What an optimal T2′ certificate looks like

Example 1: the molecule C₂H₅O₃P (SMILES C1OOOCP1), in STO-3G

The molecule C₂H₅O₃P (SMILES C1OOOCP1, with its heavy atoms numbered from the left). Its nuclei are fixed at these points, in Å:
C1 0.266 0.305 −1.365
O2 −0.988 −0.311 −1.151
O3 −1.591 0.207 0
O4 −0.988 −0.311 1.151
C5 0.266 0.305 1.365
P 1.443 −0.26 0
H7 0.595 −0.076 −2.334
H8 0.161 1.398 −1.404
H9 0.161 1.398 1.404
H10 0.595 −0.076 2.334
H11 2.201 0.916 0
We keep 36 electrons in 29 delocalized RHF/STO-3G orbitals, and freeze 20 core electrons. They are named by their main parts. Filled in Hartree–Fock: 1 = σ(C1–O2) + sp(O2) + σ(O2–O3) + s(O3) + σ(O3–O4) + sp(O4) + σ(O4–C5), 2 = σ(C1–O2) + sp(O2) + σ(O2–O3) − σ(O3–O4) − sp(O4) − σ(O4–C5), 3 = σ(C1–O2) + σ(C1–P) + σ(C1–H7) + sp(O2) − σ(O2–O3) − s(O3) − σ(O3–O4) + sp(O4) + σ(O4–C5) + σ(C5–P) + σ(C5–H10), 4 = σ(C1–P) + σ(C1–H7) + σ(C1–H8) − sp(O2) + s(O3) − sp(O4) + σ(C5–P) + σ(C5–H9) + σ(C5–H10) + sp(P) + σ(P–H11), 5 = σ(C1–O2) + σ(C1–P) + σ(C1–H7) + σ(C1–H8) − sp(O2) − σ(O2–O3) + σ(O3–O4) + sp(O4) − σ(O4–C5) − σ(C5–P) − σ(C5–H9) − σ(C5–H10), 6 = σ(C1–P) − σ(C1–H7) − σ(C1–H8) + sp(O2) + p(O2) − s(O3) + sp(O4) − p(O4) + σ(C5–P) − σ(C5–H9) − σ(C5–H10) + sp(P) + σ(P–H11), 7 = σ(C1–O2) − σ(C1–H8) + p(O2) − σ(O2–O3) + σ(O3–O4) + p(O4) − σ(O4–C5) + σ(C5–H9), 8 = σ(C1–O2) − σ(C1–H7) − sp(O2) + p(O3) − sp(O4) + σ(O4–C5) − σ(C5–H10), 9 = σ(C1–H7) − σ(C1–H8) − sp(O2) + p(O2) − sp(O4) − p(O4) − σ(C5–H9) + σ(C5–H10) − σ(P–H11), 10 = σ(C1–O2) − σ(C1–H8) − p(O2) − σ(O2–O3) + s(O3) + p(O3) − σ(O3–O4) + p(O4) + σ(O4–C5) − σ(C5–H9) + sp(P) + σ(P–H11), 11 = σ(C1–O2) − σ(C1–H7) + σ(C1–H8) − sp(O2) − σ(O2–O3) + σ(O3–O4) + sp(O4) − σ(O4–C5) − σ(C5–H9) + σ(C5–H10), 12 = σ(C1–P) − σ(C1–H7) + p(O2) + σ(O2–O3) − σ(O3–O4) + p(O4) − σ(C5–P) + σ(C5–H10), 13 = σ(C1–P) − σ(C1–H7) − σ(O2–O3) + s(O3) − p(O3) − σ(O3–O4) + σ(C5–P) − σ(C5–H10) − σ(P–H11), 14 = σ(C1–O2) + σ(C1–H7) − σ(C1–H8) − sp(O2) − p(O2) + σ(O2–O3) − σ(O3–O4) + sp(O4) − p(O4) − σ(O4–C5) + σ(C5–H9) − σ(C5–H10), 15 = σ(C1–O2) + p(O2) − σ(O2–O3) + s(O3) − p(O3) − σ(O3–O4) − p(O4) + σ(O4–C5) − sp(P) + σ(P–H11), 16 = σ(C1–O2) − sp(O2) − p(O2) − s(O3) − p(O3) − sp(O4) + p(O4) + σ(O4–C5) + sp(P), 17 = σ(C1–P) − σ(C1–H7) − p(O2) − σ(O2–O3) + σ(O3–O4) − p(O4) − σ(C5–P) + σ(C5–H10), 18 = σ(C1–P) − p(O2) + p(O4) + σ(C5–P) − sp(P). Empty: 19 = σ*(C1–O2) − σ*(C1–P) − σ*(O2–O3) + σ*(O3–O4) − σ*(O4–C5) − σ*(C5–P) − σ*(P–H11), 20 = σ*(C1–P) − σ*(C5–P), 21 = σ*(C1–P) − σ*(O2–O3) + σ*(O3–O4) + σ*(C5–P) + σ*(P–H11), 22 = σ*(C1–O2) − σ*(O2–O3) − σ*(O3–O4) + σ*(O4–C5), 23 = σ*(C1–P) + σ*(C5–P) − σ*(P–H11), 24 = σ*(C1–O2) − σ*(C1–H7) − σ*(O4–C5) − σ*(C5–H10), 25 = σ*(C1–O2) − σ*(C1–H7) + σ*(O2–O3) + σ*(O3–O4) + σ*(O4–C5) + σ*(C5–H10), 26 = σ*(C1–H8) + σ*(C5–H9) − σ*(P–H11), 27 = σ*(C1–H8) − σ*(C5–H9), 28 = σ*(C1–O2) + σ*(C1–H7) + σ*(O2–O3) − σ*(O3–O4) − σ*(O4–C5) + σ*(C5–H10) + σ*(P–H11), 29 = σ*(C1–O2) + σ*(C1–H7) + σ*(O2–O3) + σ*(O3–O4) + σ*(O4–C5) − σ*(C5–H10).

H is the Hamiltonian in these orbitals, defined by its integrals rounded to doubles, and E₀ is its lowest singlet energy, in this finite basis and not the continuum. Energies are in millihartree, measured from the Hartree–Fock energy, rounded to −636.10005 hartree. Hartree–Fock means the solution that our iterations reach, which need not be the lowest. Bounds are proved, rounding errors included, and other numbers are only computed. The bounds are rounded outwards, and the windows between them come from the printed numbers. A solve can stop short of its optimum, usually by under 0.1 millihartree, so two solves of the same program can differ slightly.

A lower bound L comes from a semidefinite program that writes H − L as a sum of squares, plus terms that vanish at this electron number and spin. The P, Q and G conditions supply the squares O†O in which O is a sum of terms a_p a_q (P), of terms a†_p a†_q (Q), or of terms a†_p a_q and a constant (G). The T2′ condition supplies (C + u)†(C + u) + (C + v)(C + v)†, whose three-body parts cancel. Here C is a sum of cubic terms a†_p a_q a_r, and u and v are sums of single annihilators. We use the doublet part of T2′, in which C has spin ½ and is a sum of terms E_pq a_r, where E_pq = a†_p↑ a_q↑ + a†_p↓ a_q↓. The dual program minimizes the energy over one- and two-electron density matrices that give the vanishing terms a zero mean and no allowed square a negative one. No real state need have these relaxed density matrices. A square's mean is a quadratic form in its coefficients, so each condition says that this form's matrix has no negative eigenvalue. To write it, we normal-order the terms with respect to Hartree–Fock, and count distinct products of spin-orbital operators as orthonormal.

An upper bound comes from a trial state, for which we try two or more choices of orbitals and starting point, suggested by a rough solve with T2′, and keep the most promising. Apart from the bound, we compute the state's second-order perturbation correction, from a random sample of its terms if there are too many to sum. After the rough solve, each solve starts near the trial state's density matrices or from an earlier solution, so a relaxed value that hardly affects the lower bound can stay too close to the trial state's.

A selected-CI trial state of about 500,000 determinants in localized orbitals gives E₀ ≤ −335.8, and second-order perturbation theory would lower its energy by 4.3. P, Q and G give E₀ ≥ −449.2, so the window between the bounds is 113.4 wide. Adding T2′ gives E₀ ≥ −345.3, a window of 9.5.

Where the energy is. The pair energy of two occupied orbitals is the mean of the terms of H that move an electron from each into the empty orbitals.
pair (a selection) | in the trial state | relaxed, with P, Q and G | relaxed, with T2′ too
5,11 | −3.8 | −5.8 | −3.9
7,7 | −4.7 | −6.0 | −4.8
7,10 | −5.0 | −6.2 | −5.2
7,14 | −6.1 | −7.4 | −6.2
8,11 | −5.8 | −6.9 | −5.9
11,11 | −4.7 | −5.7 | −4.8
12,17 | −5.9 | −7.7 | −6.1
13,15 | −4.6 | −6.0 | −4.8
15,15 | −3.7 | −5.6 | −4.0
17,17 | −3.9 | −6.3 | −4.3

Where the slack is. The certificate isn't unique, since a conserved quantity such as N̂ times an annihilator can be moved between C and u and v. We move all of those out of C, which makes its coefficients traceless. A block's weight is the sum of its squared coefficients, its rank counts its orthogonal squares that weigh over 1 millihartree, and its slack is the mean of its squares in the trial state. The slacks add up to the window, apart from rounding. A spin multiplet of squares counts once in the rank, and in full in the weight. With T2′, the ranks can depend on how many squares our solver starts with, and need not be what the optimum requires. With P, Q and G alone:
block | rank | weight | slack
singlet P | 32 | 1100 | 3.33
triplet P | 5 | 460 | 0.98
singlet Q | 140 | 11000 | 13.32
triplet Q | 83 | 13000 | 14.41
singlet G | 186 | 27000 | 63.93
triplet G | 109 | 10000 | 17.29
With T2′:
block | rank | weight | slack
singlet P | 11 | 700 | 0.11
triplet P | 0 | under 1 | 0.00
singlet Q | 31 | 5300 | 0.25
triplet Q | 12 | 630 | 0.01
singlet G | 13 | 2600 | 1.51
triplet G | 6 | 47 | 0.00
T2′ | 32 | 30000 | 7.46

Dressed annihilators. The Hartree–Fock state is annihilated by a_s if s is empty and by a†_s if s is filled. So call a_s the leading term of s, in u if s is empty and in v if it is filled. Let Z be the Gram matrix of the T2′ squares' coefficients, shared equally between the two spins, and let W be its block on the leading terms. Column s of Z W⁻¹ defines a square τ_s with the coefficient 1 on the leading term of s and 0 on the other leading terms. With no repulsion, W could be f − μ on the empty orbitals and μ − f on the filled ones, for the Fock matrix f and a Fermi level μ. The table compares them. It then gives, in thousandths, the trial state's mean of the leading term's square alone (n_s or 1 − n_s, for one spin), its mean of τ_s, and the mean of τ_s at the relaxed density matrices of P, Q and G, where a negative value is a violation. We start the solver with each W_ss near |f_ss − μ|. We stop it once the bound has settled, so a W_ss that hardly affects the bound can still be well off its optimal value.
orbital | f_ss | W_ss | leading term alone | τ_s | τ_s, relaxed
1 | −1487 | 1116 | 3.6 | 0.09 | −0.5
2 | −1308 | 986 | 4.6 | 0.10 | −1.5
3 | −1098 | 799 | 5.7 | 0.14 | −2.6
4 | −905 | 667 | 5.7 | 0.17 | −3.2
5 | −873 | 653 | 9.5 | 0.22 | −4.8
6 | −736 | 523 | 7.2 | 0.19 | −3.6
7 | −634 | 413 | 15.9 | 0.31 | −5.6
8 | −632 | 403 | 9.8 | 0.23 | −3.2
9 | −581 | 370 | 10.4 | 0.28 | −4.3
10 | −561 | 315 | 12.0 | 0.30 | −3.6
11 | −555 | 360 | 15.4 | 0.38 | −7.5
12 | −502 | 290 | 14.8 | 0.47 | −7.4
13 | −460 | 256 | 17.1 | 0.48 | −6.3
14 | −444 | 219 | 14.8 | 0.44 | −4.0
15 | −378 | 164 | 14.1 | 0.72 | −6.9
16 | −345 | 90 | 12.0 | 0.99 | −3.7
17 | −332 | 127 | 16.3 | 0.91 | −10.1
18 | −294 | 121 | 13.9 | 0.81 | −3.7
19 | 400 | 189 | 25.9 | 0.92 | 1.6
20 | 402 | 220 | 21.3 | 0.90 | −10.8
21 | 448 | 219 | 29.7 | 0.87 | −7.2
22 | 506 | 236 | 28.1 | 0.88 | −9.0
23 | 545 | 350 | 15.4 | 0.42 | −9.7
24 | 606 | 357 | 15.7 | 0.49 | −8.2
25 | 632 | 369 | 16.8 | 0.49 | −7.6
26 | 696 | 486 | 11.4 | 0.25 | −6.7
27 | 703 | 486 | 12.0 | 0.25 | −7.1
28 | 727 | 484 | 13.2 | 0.34 | −7.9
29 | 737 | 493 | 13.2 | 0.29 | −7.1

Double excitations. If the state has the amplitude t on the excitation i↑ j↓ → a↑ b↓, then to first order τ_a needs the term −t E_bj a_i and τ_i the term t E_jb a_a, in order to vanish on it. First-order perturbation theory with the diagonal of f gives t = −(ai|bj)/Δ, where Δ = f_aa + f_bb − f_ii − f_jj. The trial state's counterpart is ⟨a†_a↑ a†_b↓ a_j↓ a_i↑⟩.
i,j → a,b (a selection) | (ai|bj) | Δ | first-order t | trial state | coefficient in τ_a | in τ_i
7,7 → 22,22 | 53 | 2280 | −0.023 | −0.028 | 0.026 | −0.030
11,11 → 24,24 | 44 | 2322 | −0.019 | −0.026 | 0.023 | −0.025
11,11 → 25,25 | 50 | 2374 | −0.021 | −0.028 | 0.026 | −0.027
12,12 → 20,20 | 42 | 1808 | −0.023 | −0.029 | 0.025 | −0.028
12,17 → 20,20 | 36 | 1638 | −0.022 | −0.031 | 0.030 | −0.029
13,13 → 19,19 | 38 | 1720 | −0.022 | −0.029 | 0.028 | −0.031
13,13 → 21,21 | 42 | 1816 | −0.023 | −0.031 | 0.030 | −0.033
14,14 → 22,22 | 37 | 1900 | −0.019 | −0.026 | 0.024 | −0.028
15,15 → 19,19 | 28 | 1556 | −0.018 | −0.023 | 0.024 | −0.026
16,16 → 21,21 | 25 | 1586 | −0.016 | −0.022 | 0.024 | −0.030
16,16 → 22,22 | 29 | 1702 | −0.017 | −0.025 | 0.025 | −0.028
17,17 → 20,20 | 46 | 1468 | −0.031 | −0.041 | 0.045 | −0.045
17,17 → 21,21 | 25 | 1560 | −0.016 | −0.021 | 0.023 | −0.021
18,18 → 19,19 | 24 | 1388 | −0.017 | −0.023 | 0.024 | −0.026
18,18 → 20,20 | 41 | 1392 | −0.029 | −0.039 | 0.035 | −0.044

Other terms. These are the largest coefficients of E_pq a_r in some of the τ_s. Before each we give the integral (sr|pq), to which its product with a†_s contributes.

τ_17:
p,q,r | (sr|pq) | coefficient
18,18,20 | −35 | 0.12
20,20,20 | −36 | 0.11
23,23,20 | −20 | 0.10
21,19,20 | 37 | −0.09
19,21,20 | 37 | −0.09
6,4,20 | −33 | 0.09
25,24,21 | 43 | −0.08
29,28,21 | 42 | −0.08

τ_22:
p,q,r | (sr|pq) | coefficient
3,1,22 | −75 | −0.08
1,1,22 | 491 | 0.07
2,1,21 | 78 | 0.07
3,22,1 | −13 | −0.07
2,1,19 | 74 | 0.06
1,3,7 | 60 | 0.05
4,3,22 | −76 | −0.05
16,16,22 | 439 | 0.05

How the squares rebuild H. The term a†_s↑ a†_p↓ a_q↓ a_r↑ has the coefficient (sr|pq) in H. The T2′ squares supply it through products of a cubic term with a single operator from u or v, which can carry any of the four indices, and through products of two cubic terms. Up to rounding, the parts in each row add up to the integral.
integral (a selection) | value | single s | single r | single p | single q | two cubic terms | P | Q and G
(1,2|1,2) | 147 | 1 | −4 | 1 | −4 | 60 | 0 | 94
(1,22|1,22) | 46 | 14 | 2 | 14 | 2 | −1 | 0 | 16
(8,11|24,25) | 109 | 7 | 6 | 12 | 16 | 60 | 0 | 8
(8,11|28,29) | 120 | 11 | 9 | 14 | 16 | 63 | 0 | 7
(12,17|12,17) | 110 | 9 | 3 | 9 | 3 | 44 | 0 | 41
(12,19|24,25) | −50 | −20 | −11 | 0 | −2 | −8 | 0 | −9
(18,20|26,27) | 44 | 13 | 15 | 0 | 4 | 6 | 0 | 7
(26,27|26,27) | 207 | 19 | 20 | 19 | 20 | 73 | 49 | 7
(28,29|28,29) | 190 | 16 | 17 | 16 | 17 | 78 | 37 | 10

Example 2: the molecule C₂H₃FO₃ (SMILES COC(=O)OF) with its C3–O4 bond stretched to 1.40 Å, in STO-3G

The definitions and methods carry over from above, with every symbol now referring to this example.

The molecule C₂H₃FO₃ (SMILES COC(=O)OF, with its heavy atoms numbered from the left), with its C3–O4 bond stretched from 1.19 to 1.40 Å. Its nuclei are fixed at these points, in Å:
C1 0.072 −2.299 0
O2 0.726 −1.03 0
C3 −0.08 0.02 0
O4 −1.48 0.039 0
O5 0.751 1.103 0
F 0.034 2.291 0
H7 −0.552 −2.406 0.889
H8 0.87 −3.036 0
H9 −0.552 −2.406 −0.889
We keep 36 electrons in 27 delocalized RHF/STO-3G orbitals, and freeze 12 core electrons. They are named by their main parts. Filled in Hartree–Fock: 1 = σ(C3–O5) + sp(O5) + σ(O5–F) + s(F), 2 = σ(C1–O2) + sp(O2) + σ(O2–C3) + σ(C3–O5), 3 = σ(C1–O2) − σ(C3–O5) − sp(O5) + s(F), 4 = σ(C3–O4) + s(O4), 5 = σ(C1–O2) + σ(C1–H7) + σ(C1–H8) + σ(C1–H9) − σ(O2–C3), 6 = σ(C1–O2) − σ(C1–H7) − σ(C1–H8) − σ(C1–H9) + sp(O2) − σ(O2–C3) − σ(C3–O4) − σ(C3–O5) + s(O4) + sp(O5) + σ(O5–F) − s(F) + p(F), 7 = σ(C1–H7) − σ(C1–H8) + σ(C1–H9) − sp(O2) + σ(O2–C3) − σ(C3–O5) − p(O4) + sp(O5) + σ(O5–F) + p(F), 8 = σ(C1–H7) − σ(C1–H9) + pz(O2) + πz(C3–O4) + pz(O5) + pz(F), 9 = σ(C1–O2) − σ(C1–H8) − sp(O2) + σ(C3–O4) − s(O4) − sp(O5) + σ(O5–F) − s(F) − p(F), 10 = σ(C1–H7) − σ(C1–H9) + pz(O2) − pz(O5) − pz(F), 11 = σ(C1–O2) − σ(C1–H8) − σ(C3–O4) + s(O4) − σ(O5–F), 12 = σ(C1–O2) − sp(O2) + σ(C3–O4) − s(O4) − σ(O5–F) + p(F), 13 = σ(C1–H7) − σ(C1–H9) − pz(O2) − πz(C3–O4) − pz(O5) + pz(F), 14 = σ(C1–H8) − sp(O2) − σ(C3–O5) + sp(O5) − σ(O5–F) − p(F), 15 = σ(C1–O2) − sp(O2) + σ(O2–C3) − σ(C3–O4) + σ(C3–O5) + s(O4) − sp(O5) + p(F), 16 = σ(C1–H7) − σ(C1–H9) − pz(O2) + pz(O5) − pz(F), 17 = p(O4), 18 = pz(O2) − πz(C3–O4). Empty: 19 = πz*(C3–O4), 20 = σ*(O5–F), 21 = σ*(C1–O2) − σ*(O2–C3) + σ*(C3–O4) + σ*(C3–O5) + σ*(O5–F), 22 = σ*(C1–O2) − σ*(C1–H8) − σ*(C3–O4) − σ*(C3–O5), 23 = σ*(C1–H7) − σ*(C1–H8) + σ*(C1–H9) + σ*(O2–C3) + σ*(C3–O5), 24 = σ*(C1–H7) − σ*(C1–H9), 25 = σ*(C1–H8) − σ*(C3–O4) + σ*(C3–O5), 26 = σ*(C1–H7) + σ*(C1–H8) + σ*(C1–H9) − σ*(O2–C3) − σ*(C3–O5), 27 = σ*(C1–O2) + σ*(O2–C3) + σ*(C3–O4) − σ*(C3–O5).

Energies are in millihartree, measured from the Hartree–Fock energy, rounded to −396.00812 hartree.

A selected-CI trial state of about 1 million determinants in localized orbitals gives E₀ ≤ −354.7, and second-order perturbation theory would lower its energy by 2.0. P, Q and G give E₀ ≥ −454.0, so the window between the bounds is 99.3 wide. Adding T2′ gives E₀ ≥ −361.6, a window of 6.9.

Where the energy is.
pair (a selection) | in the trial state | relaxed, with P, Q and G | relaxed, with T2′ too
5,11 | −4.1 | −6.3 | −4.2
9,11 | −8.7 | −9.9 | −8.8
9,12 | −7.1 | −7.7 | −7.2
11,11 | −7.3 | −9.0 | −7.5
11,12 | −5.9 | −6.5 | −6.0
15,15 | −4.8 | −5.9 | −5.1
15,17 | −4.2 | −6.2 | −4.5
15,18 | −17.6 | −21.9 | −18.1
17,18 | −8.6 | −12.2 | −9.0
18,18 | −26.4 | −29.0 | −26.4

Where the slack is. With P, Q and G alone:
block | rank | weight | slack
singlet P | 22 | 1000 | 3.36
triplet P | 5 | 300 | 0.57
singlet Q | 148 | 17000 | 11.06
triplet Q | 102 | 19000 | 10.74
singlet G | 148 | 26000 | 56.98
triplet G | 91 | 11000 | 16.49
With T2′:
block | rank | weight | slack
singlet P | 7 | 630 | 0.07
triplet P | 0 | under 1 | 0.00
singlet Q | 44 | 8200 | 0.22
triplet Q | 27 | 3000 | 0.02
singlet G | 12 | 2100 | 0.91
triplet G | 13 | 380 | 0.02
T2′ | 30 | 30000 | 5.52

Dressed annihilators.
orbital | f_ss | W_ss | leading term alone | τ_s | τ_s, relaxed
1 | −1598 | 1090 | 2.1 | 0.04 | −0.2
2 | −1422 | 1081 | 4.0 | 0.08 | −1.1
3 | −1267 | 915 | 4.3 | 0.08 | −1.7
4 | −1191 | 849 | 4.2 | 0.08 | −1.6
5 | −947 | 717 | 8.6 | 0.15 | −4.4
6 | −758 | 508 | 12.2 | 0.24 | −6.2
7 | −678 | 411 | 9.6 | 0.21 | −4.9
8 | −656 | 369 | 8.7 | 0.26 | −3.4
9 | −624 | 372 | 15.9 | 0.24 | −3.2
10 | −612 | 304 | 5.7 | 0.20 | −2.5
11 | −554 | 348 | 20.3 | 0.27 | −5.7
12 | −540 | 278 | 16.0 | 0.33 | −5.4
13 | −510 | 239 | 12.6 | 0.41 | −4.3
14 | −493 | 211 | 10.2 | 0.30 | −2.2
15 | −420 | 190 | 21.0 | 0.73 | −8.3
16 | −411 | 140 | 7.5 | 0.89 | −8.8
17 | −337 | 64 | 9.4 | 0.82 | −3.3
18 | −300 | 83 | 57.8 | 1.73 | −14.0
19 | 257 | 84 | 77.7 | 1.99 | −18.8
20 | 376 | 106 | 39.6 | 0.95 | 1.7
21 | 527 | 254 | 22.6 | 0.58 | −9.3
22 | 576 | 303 | 22.3 | 0.54 | −9.8
23 | 648 | 401 | 16.4 | 0.39 | −10.6
24 | 666 | 444 | 11.9 | 0.19 | −5.2
25 | 673 | 429 | 14.8 | 0.28 | −7.5
26 | 694 | 471 | 11.6 | 0.17 | −7.3
27 | 881 | 574 | 13.4 | 0.31 | −8.4

Double excitations.
i,j → a,b (a selection) | (ai|bj) | Δ | first-order t | trial state | coefficient in τ_a | in τ_i
6,9 → 20,20 | 34 | 2134 | −0.016 | −0.023 | 0.025 | −0.022
9,9 → 20,20 | 56 | 2000 | −0.028 | −0.039 | 0.037 | −0.039
10,10 → 24,24 | 44 | 2556 | −0.017 | −0.024 | 0.018 | −0.022
11,6 → 20,20 | −34 | 2064 | 0.016 | 0.024 | −0.024 | 0.027
11,9 → 20,20 | −44 | 1930 | 0.023 | 0.035 | −0.035 | 0.037
11,11 → 20,20 | 52 | 1860 | −0.028 | −0.042 | 0.044 | −0.044
11,11 → 25,25 | 51 | 2454 | −0.021 | −0.029 | 0.026 | −0.026
11,12 → 20,20 | 44 | 1846 | −0.024 | −0.036 | 0.043 | −0.040
11,14 → 20,20 | 31 | 1799 | −0.017 | −0.027 | 0.027 | −0.027
12,9 → 20,20 | −46 | 1916 | 0.024 | 0.035 | −0.033 | 0.033
12,12 → 20,20 | 54 | 1832 | −0.029 | −0.042 | 0.044 | −0.040
13,13 → 19,19 | 43 | 1534 | −0.028 | −0.028 | 0.024 | −0.040
13,18 → 19,19 | 38 | 1324 | −0.029 | −0.039 | 0.030 | −0.038
14,14 → 20,20 | 32 | 1738 | −0.018 | −0.027 | 0.023 | −0.025
15,18 → 21,19 | 43 | 1504 | −0.029 | −0.030 | 0.031 | −0.052
18,12 → 19,22 | 39 | 1673 | −0.023 | −0.023 | 0.023 | −0.031
18,15 → 19,22 | −52 | 1553 | 0.033 | 0.035 | −0.038 | 0.045
18,17 → 19,23 | −48 | 1542 | 0.031 | 0.031 | −0.028 | 0.038
18,18 → 19,19 | 149 | 1114 | −0.134 | −0.173 | 0.127 | −0.212

Other terms.

τ_15:
p,q,r | (sr|pq) | coefficient
17,17,22 | −88 | 0.14
4,4,22 | −69 | 0.10
19,18,22 | −52 | 0.09
18,18,22 | −61 | 0.09
24,24,21 | 17 | −0.08
1,1,21 | −41 | 0.08
17,17,21 | 57 | −0.07
20,20,21 | −41 | 0.07

τ_22:
p,q,r | (sr|pq) | coefficient
24,24,21 | 115 | 0.10
26,26,21 | 86 | 0.09
4,4,15 | −69 | −0.08
17,17,15 | −88 | −0.08
5,5,21 | 96 | 0.07
4,4,21 | −127 | −0.07
18,18,15 | −61 | −0.07
17,17,21 | −116 | −0.06

τ_23:
p,q,r | (sr|pq) | coefficient
17,17,17 | −89 | −0.10
18,18,17 | −49 | −0.07
4,4,17 | −62 | −0.06
19,18,17 | −48 | −0.04
18,19,17 | −48 | −0.04
1,1,15 | −37 | −0.04
16,16,17 | 33 | 0.03
19,19,7 | −39 | −0.03

How the squares rebuild H.
integral (a selection) | value | single s | single r | single p | single q | two cubic terms | P | Q and G
(1,3|11,20) | 69 | 21 | 1 | 24 | 8 | 9 | 0 | 5
(1,3|12,20) | 63 | 16 | 1 | 24 | 7 | 8 | 0 | 8
(1,20|1,20) | 86 | 30 | 1 | 30 | 1 | −1 | 0 | 26
(8,10|8,10) | 153 | 6 | 3 | 6 | 3 | 77 | 0 | 59
(8,10|21,22) | 75 | 5 | 3 | 11 | 12 | 41 | 0 | 4
(10,13|10,13) | 136 | 1 | −1 | 1 | −1 | 74 | 0 | 62
(13,16|20,21) | −75 | −9 | −5 | −6 | −9 | −41 | 0 | −5
(18,19|18,19) | 149 | 23 | 10 | 23 | 10 | 54 | 0 | 31
(18,19|21,27) | 51 | 6 | 5 | 1 | 17 | 17 | 0 | 5
(18,19|22,27) | −69 | −9 | −8 | −2 | −19 | −25 | 0 | −7
(21,22|21,22) | 122 | 9 | 15 | 9 | 15 | 54 | 12 | 8
(24,26|24,26) | 101 | 8 | 7 | 8 | 7 | 5 | 65 | 1